An image state above a dielectric film

A film of thickness d = 10 and permittivity 3 lies on a metal, so v = 0.125/z + 0.1875Σ (−0.5)ⁿ⁻¹/(z + 10n) over n ≥ 1. In atomic units H = −½ d²/dz² + V on the continuum z > 0, with a hard wall at 0 and V = −v. Enclose E, the lowest level.

Bounds are rounded outwards (lower ones down, upper ones up), and coefficients so as to raise the parabola. Gaps and percentages come from the printed numbers.

Near 0, v ≈ 0.125/z + 0.01520, and far out v ≈ 0.25/z − (5/6)/z². Since V ≥ −0.25/z, the Coulomb level with no nodes, n = 1, gives E ≥ −0.25²/(2·1²) = −1/32. V is concave in z², so it lies below the parabola −0.02238 + 0.00003951z² that touches at z = 13. Its frequency is ω = √0.00007902, so E ≤ −0.02238 + 1.5ω ≤ −0.00904.

The positive function ψ = z (z + 8.8)^(0.4224) exp(−0.173z) has
  Hψ/ψ = V − 0.0149645 + 0.125/z + 0.1210752/(z + 8.8) + 0.12198912/(z + 8.8)².
Interval arithmetic shows that this exceeds −0.0154 everywhere, so by Barta's theorem E does too.
Some values, each from the unrounded v:
z | z·v | V | parabola | Hψ/ψ
0.3 | 0.129 | −0.431 | −0.0224 | −0.0149
1 | 0.139 | −0.139 | −0.0223 | −0.0150
2 | 0.150 | −0.0749 | −0.0222 | −0.0151
5 | 0.174 | −0.0347 | −0.0214 | −0.0153
7 | 0.184 | −0.0263 | −0.0204 | −0.0153
10 | 0.196 | −0.0196 | −0.0184 | −0.0153
20 | 0.216 | −0.0108 | −0.00658 | −0.0152
50 | 0.235 | −0.00469 | 0.0764 | −0.0151

Temple's E ≥ ⟨H⟩ − variance/(ρ − ⟨H⟩) needs a floor ρ under all but one level. Counting nodes in a staircase below V gives ρ = −0.0053. The trial φ = z (1 + 0.065z)exp(−0.19z) has Hφ = z (−0.001475 − 0.00117325z)exp(−0.19z) + (V + 0.125/z)φ, so ⟨H⟩ ≈ 0.01108 − 0.02632 = −0.01524, the first term being kinetic, with variance 3.82e-8. Subtracting 3.82e-8/0.00994 gives E ≥ −0.01525.

Lehmann's and Ritz's bounds from z (1 + (α − 0.125)z)exp(−αz), with a geometric sequence of α chosen afresh in each row. The moments (uncertified) are Ritz's, and the variance is that of the mixture with the highest Temple bound. Gaps are relative to the binding at the best upper bound.
functions | first α | ratio | ⟨z⟩ | ⟨v⟩ | variance | lower | upper | gap/binding | seconds, given the α
1 | 0.19 | – | 9.81 | 0.0263 | 3.8e-8 | −0.0152478 | −0.0152439 | 2.6e-4 | 0.01
2 | 0.17 | 1.3 | 9.86 | 0.0263 | 3.0e-9 | −0.01524490 | −0.01524465 | 1.6e-5 | 0.009
3 | 0.12 | 1.5 | 9.85 | 0.0263 | 1.8e-9 | −0.015244801 | −0.015244770 | 2.0e-6 | 0.01
5 | 0.1 | 1.3 | 9.85 | 0.0263 | 1.3e-10 | −0.0152447990 | −0.0152447903 | 5.7e-7 | 0.01

So −0.0152447990 ≤ E ≤ −0.0152447903. Half of the variance comes from z < 2.9 with one function, and from z < 35 with 5. Relative to the binding energy, the earlier lower bounds fall short of the best upper one by 105% (Coulomb) and 1.0% (Barta). The state is bound by about 415 meV, 0.52 nm above the wall on average.

Varying d:
d | parabola | lower | upper
3.5 | −0.0113 | −0.020020 | −0.020019
7 | −0.00987 | −0.016793 | −0.016792
10 | −0.00904 | −0.015245 | −0.015244
14 | −0.00822 | −0.013909 | −0.013908
28 | −0.00671 | −0.011631 | −0.011630